Ground-state bootstrap of a double well coupled to three harmonic modes

On the whole of ℝ⁴, with ħ = 1, H = ½(p_x² + p_y² + p_z² + p_w²) + V and
  V = 0.25(x² − 2)² + 0.5(y − x)² + 0.5(z − x²)² + 3(w − x/2)².
Bound the ground energy E₀ on both sides.

Bounds, including derived ones, are rounded outwards (lower ones down, upper ones up). Widths, growth factors and percentages come from the printed numbers, and keep two significant digits.

Expanded, V = 0.75x⁴ − x²z + 0.25x² − xy − 3xw + 0.5y² + 0.5z² + 3w² + 1. The ground state is invariant under (x, y, w) → (−x, −y, −w). The partial derivatives of V are
  V_x = 3x³ − 2xz + 0.5x − y − 3w
  V_y = −x + y
  V_z = −x² + z
  V_w = −3x + 6w
Stationarity, ⟨[H, O]⟩ = 0, gives
  O = xp_x: ⟨p_x²⟩ = 3⟨x⁴⟩ − 2⟨x²z⟩ + 0.5⟨x²⟩ − ⟨xy⟩ − 3⟨xw⟩
  O = yp_y: ⟨p_y²⟩ = −⟨xy⟩ + ⟨y²⟩
  O = zp_z: ⟨p_z²⟩ = −⟨x²z⟩ + ⟨z²⟩
  O = wp_w: ⟨p_w²⟩ = −3⟨xw⟩ + 6⟨w²⟩
  O = p_z: −⟨x²⟩ + ⟨z⟩ = 0
  O = xp_y − yp_x: −3⟨x³y⟩ + 2⟨xyz⟩ − ⟨x²⟩ + 0.5⟨xy⟩ + ⟨y²⟩ + 3⟨yw⟩ = 0
So E₀ = ⟨ε⟩, with ε = 2.25x⁴ − 2.5x²z + 0.5x² − 2xy − 6xw + y² + z² + 6w² + 1.

Every state has ⟨O†O⟩ ≥ 0, and the ground state also has ⟨O†[H, O]⟩ ≥ 0, as O cannot lower its energy. For O = ∂_x + W, with a polynomial W, these are ⟨P⟩ ≥ 0 and ⟨N⟩ ≥ 0, where
  P = xV_x + W² − W_x, N = ½V_xx − 2WV_x + 0.5|∇W|², and likewise in the other variables.

From below:
  O = ∂_x + 1.1x − 0.6y − 0.9w: P₁ = 3x⁴ − 2x²z + 1.71x² − 2.32xy − 4.98xw + 0.36y² + 1.08yw + 0.81w² − 1.1
  O = ∂_y − 0.6x + 0.7y − 0.2w: P₂ = 0.36x² − 1.84xy + 0.24xw + 1.49y² − 0.28yw + 0.04w² − 0.7
  O = ∂_z + 0.9z − 0.9x²: P₃ = 0.81x⁴ − 2.62x²z + 1.81z² − 0.9
  O = ∂_w − 0.9x − 0.2y + 2.2w: P₄ = 0.81x² + 0.36xy − 6.96xw + 0.04y² − 0.88yw + 10.84w² − 2.2
  ε − 0.5P₁ − 0.5P₂ − 0.5P₃ − 0.5P₄ = 0.345x⁴ − 0.19x²z − 0.94x² − 0.1xy − 0.15xw + 0.055y² + 0.04yw + 0.095z² + 0.155w² + 3.45
This equals 2.4 + Σ vᵀGv, where the positive pivots of G's Gaussian elimination show that it is a sum of squares:
  v = (z, x², 1), G = [0.095, −0.095, 0; −0.095, 0.345, −0.505; 0, −0.505, 1.05], pivots ≈ 0.095, 0.25, 0.030
  v = (w, y, x), G = [0.155, 0.02, −0.075; 0.02, 0.055, −0.05; −0.075, −0.05, 0.07], pivots ≈ 0.16, 0.052, 0.0027
Hence E₀ ≥ 2.4.

Give weight 1 to x and weight 2 to y, z, w and each momentum. Both conditions, for all O up to a total weight, and stationarity, for products of two such O, form a semidefinite program in the moments. Its least and greatest ⟨H⟩ bound E₀, and its duals are checked exactly. The width between the bounds is relative to the zero-point energy, E₀ − min V ≈ 3.46.

constraints | free moments | lower | upper | width | seconds
⟨V⟩ with position moments only | 10 | 0 | none | — | 0.01
weight 2, without ⟨O†[H, O]⟩ ≥ 0 | 8 | 2.58 | none | — | 0.02
weight 2 (10 operators) | 8 | 2.58 | 3.74 | 0.34 | 0.04
weight 3 (18 operators) | 24 | 3.409 | 3.62 | 0.061 | 0.07
weight 4 (54 operators) | 66 | 3.45849 | 3.4605 | 5.8×10⁻⁴ | 1
weight 5 (90 operators) | 176 | 3.458809 | 3.458857 | 1.4×10⁻⁵ | 9

Trial states give E₀ ≤ 3.85 (Hartree product) and E₀ ≤ 3.458828 (26 oscillator states a variable). The bootstrap's upper bound passes the first at weight 2.

With constraints left out at weight 4, each bound's distance from the opposite end of the best interval, [3.458809, 3.458828], grows by the factor in brackets:

restriction | lower | upper
momenta appear in no product | 3.378 (×240) | 3.70 (×140)
no O of weight 4 acts on x | 3.437 (×65) | 3.60 (×83)
no O of weight 4 acts on y | 3.4562 (×7.8) | 3.472 (×7.8)
no O of weight 4 acts on z | 3.4564 (×7.2) | 3.493 (×20)
no O of weight 4 acts on w | 3.4568 (×6.0) | 3.470 (×6.6)

The same constraints bound other means. The further columns are uncertified.

mean of | certified at weight 4 | a loose optimum at weight 2, without ⟨O†[H, O]⟩ ≥ 0 | Hartree product state
z | [0.7662, 0.7724] | 2.03 | 0.75
x² | [0.7662, 0.7724] | 2.031 | 0.75
y² | [0.9691, 0.9770] | 2.13 | 1.02
z² | [1.2875, 1.2972] | 4.63 | 1.07
w² | [0.3521, 0.3539] | 0.66 | 0.33
xy | [0.5366, 0.5439] | 1.74 | 0.52
z²w² | [0.5795, 0.5864] | not fixed | 0.36
yw | [0.2582, 0.2620] | 0.85 | 0.26
x⁴ | [1.256, 1.271] | 4.126 | 1.06

The loose optimum has ⟨x⁴⟩/⟨x²⟩² = 1.00, as if |x| took a single value, while the true ratio is in [2.105, 2.166]. The variance of w is at least 0.352, so the dipole sum rule makes its polarizability at least 4 × 0.352² ≥ 0.495. A Gaussian with variances 0.31, 0.5, 0.5 and 0.2, centred at (0, 0, 0.31, 0), gives E₀ ≤ 3.874, above the best upper bound by 12% of the zero-point energy.